Casimir inequalities for a spin-(2, ½) Heisenberg strip with two sites, two triangles and three squares per cell

Each cell n ∈ ℤ has spins aₙ and bₙ of lengths 2 and ½ (ħ = 1), and

H = Σₙ [aₙ·bₙ + bₙ·aₙ₊₁ + aₙ·aₙ₊₁ + aₙ·aₙ₊₂ + bₙ·bₙ₊₂].

Bound the ground-state energy per cell, e, in exact rationals by adding angular momenta.

Bounds are rounded outwards (lower ones down, upper ones up), but a fraction's decimal after ≈ is rounded to the nearest. The gap and percentages come from the printed bounds, and the one after “at most” is rounded up.

Averaged over n, let x = ⟨aₙ·bₙ + bₙ·aₙ₊₁⟩/2, y = ⟨aₙ·aₙ₊₁⟩, z = ⟨aₙ·aₙ₊₂⟩ and u = ⟨bₙ·bₙ₊₂⟩, so that e = 2x + y + z + u. A block here is two groups of spins, with one coupling inside each and one between them. The pairs in a group of total length A add up to [A(A + 1) − Σs(s + 1)]/2, and groups of lengths A ≥ B have a scalar product in [−B(A + 1), AB]. A block's lowest level, averaged over its images under the lattice's symmetries, is a linear inequality on the means, and a linear program combines these.

Single bonds give x ≥ −3/2, y ≥ −6, z ≥ −6 and u ≥ −3/4, so e ≥ −3 − 6 − 6 − 3/4 = −63/4 = −15.75.

Blocks of three spins:
- With a₁ + a₂ of length 0, 1, 2, 3 or 4, 6 b₁·(a₁ + a₂) + a₁·a₂ is at least −6, −11, −12, −12 or −11, so 12x + y ≥ −12 (the last optimum had −24).
- With a₁ + a₃ of length 0, 1, 2, 3 or 4, 2 a₂·(a₁ + a₃) + 3 a₁·a₃ is at least −18, −21, −21, −16 or −8, so 4y + 3z ≥ −21 (was −42).
- a₃·(a₁ + a₅) ≥ −2×(4 + 1), so z ≥ −5 (was −6).
- b₃·(b₁ + b₅) ≥ −½×(1 + 1), so u ≥ −1/2 (was −3/4).
Then e = (1/6)(12x + y) + (5/24)(4y + 3z) + (3/8)z + u ≥ −2 − 35/8 − 15/8 − 1/2 = −35/4 = −8.75. An optimal point is x = −7/8, y = −3/2, z = −5, u = −1/2.

Blocks of four spins:
- With a₂ + a₃ of length 0, 1, 2, 3 or 4, 3 (a₁ + a₄)·(a₂ + a₃) + 5 a₂·a₃ is at least −30, −40, −45, −45 or −40, so 11y + 6z ≥ −45 (was −93/2).
Then e = (1/6)(12x + y) + (5/66)(11y + 6z) + (6/11)z + u ≥ −2 − 75/22 − 30/11 − 1/2 = −95/11 ≈ −8.6364. An optimal point is x = −39/44, y = −15/11, z = −5, u = −1/2.

Blocks of five spins:
- With a₂ + a₃ of length 0, 1, 2, 3 or 4, 6 (a₂ + a₃)·(a₁ + b₂ + a₄) + 11 a₂·a₃ is at least −66, −88, −99, −99 or −88, so 12x + 23y + 12z ≥ −99 (was −102).
Then e = (17/132)(12x + y) + (5/132)(12x + 23y + 12z) + (6/11)z + u ≥ −17/11 − 15/4 − 30/11 − 1/2 = −375/44 ≈ −8.5227. An optimal point is x = −79/88, y = −27/22, z = −5, u = −1/2. Such blocks of six gain nothing in x, y, z and u alone.

Bring in the uncoupled p = ⟨aₙ·aₙ₊₃⟩ and q = ⟨aₙ·aₙ₊₄⟩, which must cancel in the end:
- With a₁ + a₂ + a₄ + a₅ of length 0, 1, 2, 3, 4, 5, 6, 7 or 8, 5 a₃·(a₁ + a₂ + a₄ + a₅) + 2 (a₁·a₂ + a₁·a₄ + a₁·a₅ + a₂·a₄ + a₂·a₅ + a₄·a₅) is at least −24, −37, −48, −52, −54, −54, −52, −48 or −42, so 7y + 6z + 2p + q ≥ −27.
- With a₁ + a₂ of length 0, 1, 2, 3 or 4, −3 a₅·(a₁ + a₂) + 2 a₁·a₂ is at least −12, −16, −18, −18 or −16, so 2y − 3p − 3q ≥ −18.
- With a₁ + a₅ of length 0, 1, 2, 3 or 4, 2 a₃·(a₁ + a₅) + a₁·a₅ is at least −6, −11, −15, −16 or −16, so 4z + q ≥ −16.
Then e = (1/6)(12x + y) + (1/10)(7y + 6z + 2p + q) + (1/15)(2y − 3p − 3q) + (1/10)(4z + q) + u ≥ −2 − 27/10 − 6/5 − 8/5 − 1/2 = −8. An optimal point is x = −19/20, y = −3/5, z = −5, u = −1/2, p = 8/5, q = 4.

Bring in the uncoupled r = ⟨aₙ·bₙ₊₁ + bₙ·aₙ₊₂⟩/2 and t = ⟨aₙ·bₙ₊₂ + bₙ·aₙ₊₃⟩/2, which must cancel in the end:
- With a₁ + a₂ + b₂ + a₄ + a₅ of length ½, 3/2, 5/2, 7/2, 9/2, 11/2, 13/2, 15/2 or 17/2, 11 a₃·(a₁ + a₂ + b₂ + a₄ + a₅) + 4 (a₁·a₂ + a₁·b₂ + a₁·a₄ + a₁·a₅ + a₂·b₂ + a₂·a₄ + a₂·a₅ + b₂·a₄ + b₂·a₅ + a₄·a₅) is at least −129/2, −183/2, −109, −117, −121, −121, −117, −109 or −97, so 15x + 30y + 26z + 8p + 4q + 8r + 4t ≥ −121.
- With a₁ + a₂ + b₃ of length ½, 3/2, 5/2, 7/2 or 9/2, 7 b₁·(a₁ + a₂ + b₃) + a₁·a₂ + a₁·b₃ + a₂·b₃ is at least −45/4, −53/4, −57/4, −57/4 or −53/4, so 14x + y + 7u + r + t ≥ −57/4.
- With a₁ + b₁ and b₃ + a₄ of lengths (3/2, 3/2), (3/2, 5/2), (5/2, 3/2) or (5/2, 5/2), −5 (a₁ + b₁)·(b₃ + a₄) + 3 a₁·b₁ + 5 b₃·a₄ is at least −45/4 − 9/2 − 15/2 = −93/4, −75/4 − 9/2 + 5 = −73/4, −75/4 + 3 − 15/2 = −93/4 or −125/4 + 3 + 5 = −93/4, so 8x − 5u − 5p − 10t ≥ −93/4.
- With a₁ + b₁ of length 3/2 or 5/2, −5 a₄·(a₁ + b₁) + 4 a₁·b₁ is at least −15 − 6 = −21 or −25 + 4 = −21, so 4x − 5p − 5t ≥ −21.
- Of the 10 choices of length for a₁ + a₂ and b₃ + a₅, −30 (a₁ + a₂)·(b₃ + a₅) + 25 a₁·a₂ + 22 b₃·a₅ is least at (1, 3/2), (2, 5/2) and (3, 5/2), the first giving −45 − 125 − 33 = −203, so 25y − 30p − 30q − 8r − 30t ≥ −203.
- With a₁ + a₄ of length 0, 1, 2, 3 or 4, −8 b₂·(a₁ + a₄) + a₁·a₄ is at least −6, −9, −11, −12 or −12, so p − 16r ≥ −12.
Then e = (571/23578)(15x + 30y + 26z + 8p + 4q + 8r + 4t) + (5451/47156)(14x + y + 7u + r + t) + (9617/18862400)(8x − 5u − 5p − 10t) + (33783/9431200)(4x − 5p − 5t) + (1489/235780)(25y − 30p − 30q − 8r − 30t) + (2183/23578)(4z + q) + (729537/3772480)u + (61023/3772480)(p − 16r) ≥ −69091/23578 − 310707/188624 − 894381/75449600 − 709443/9431200 − 302267/235780 − 17464/11789 − 729537/7544960 − 183069/943120 = −116475971/15089920 ≈ −7.7188.

All two-group blocks of up to six among nine consecutive spins (ordered a₁, b₁, a₂, …), with 12 unknowns, give e ≥ −7.5637 from 11 inequalities, a separate certificate that is not printed. The uncoupled p, q, r and t were picked with hindsight, by trying subsets of the means in this program's certificate.

From above, take products of blocks in which two groups at full length are coupled to their least total spin. The projection theorem gives the moments, and a bond between blocks has their product. Periods of 1, 2, 3 and 4 cells were searched.
- Single spins, repeated every four cells: point a₁, a₂, b₂, b₃ up and b₁, a₃, a₄, b₄ down. Then x = (−6×1 + 2×1)/8 = −1/2, y = (2×4 − 2×4)/4 = 0, z = −4 and u = −1/4, so e ≤ −21/4 = −5.25.
- Pairs: nothing lower was found.
- Up to four spins, repeated every four cells: couple a₂ + b₃ + a₅ (spin 9/2) with a₃ to total spin 5/2, pointing up, so that, for example, ⟨a₃·b₃⟩ = −11/9, ⟨a₂·a₃⟩ = −44/9, ⟨bᶻ₃⟩ = 55/126, ⟨aᶻ₂⟩ = 110/63 and ⟨aᶻ₃⟩ = −10/7; couple b₂ + a₄ (spin 5/2) with b₄ to total spin 2, pointing down, so that ⟨b₂·b₄⟩ = −7/20, ⟨a₄·b₄⟩ = −7/5, ⟨bᶻ₂⟩ = −7/15, ⟨aᶻ₄⟩ = −28/15 and ⟨bᶻ₄⟩ = 1/3; point b₁ down. Then x = (−2×55/63 − 2×22/27 − 11/9 − 7/5 + 2/3 + 110/189)/8 = −187/315, y = (12100/3969 − 44/9 + 8/3 − 88/27)/4 = −2414/3969, z = (−1100/441 − 2×88/27 − 44/9)/4 = −4598/1323 and u = (−2×55/252 − 7/20 − 7/45)/4 = −1187/5040, so e ≤ −1748413/317520 ≈ −5.5065.

Numerically, locally translation-invariant density matrices on 7 spins certify e ≥ −7.819 (2 s for the best cluster tried), and a matrix-product state of bond dimension 32 certifies e ≤ −6.812 (3 s). The gap between the rational bounds −7.5637 (from all two-group blocks) and −1748413/317520 is 2.06, about 30% of |e| ≈ 6.812. By the numerical bounds, the rational lower bound's own error is at most 37% of that gap.

The matrix-product state has x = −0.775, y = −0.895, z = −4.117, u = −0.250, p = 1.900, q = 2.501, r = 0.835 and t = 0.302 (uncertified). Its excess over −116475971/15089920, which includes its own error, is the sum of each inequality's slack times its multiplier:

inequality | slack | multiplier | product
15x + 30y + 26z + 8p + 4q + 8r + 4t ≥ −121 | 8.575 | 571/23578 | 0.208
14x + y + 7u + r + t ≥ −57/4 | 1.892 | 5451/47156 | 0.219
8x − 5u − 5p − 10t ≥ −93/4 | 5.780 | 9617/18862400 | 0.003
4x − 5p − 5t ≥ −21 | 6.890 | 33783/9431200 | 0.025
25y − 30p − 30q − 8r − 30t ≥ −203 | 32.855 | 1489/235780 | 0.207
4z + q ≥ −16 | 2.033 | 2183/23578 | 0.188
u ≥ −1/2 | 0.250 | 729537/3772480 | 0.048
p − 16r ≥ −12 | 0.540 | 61023/3772480 | 0.009

These products, from the rounded means, add up to 0.907.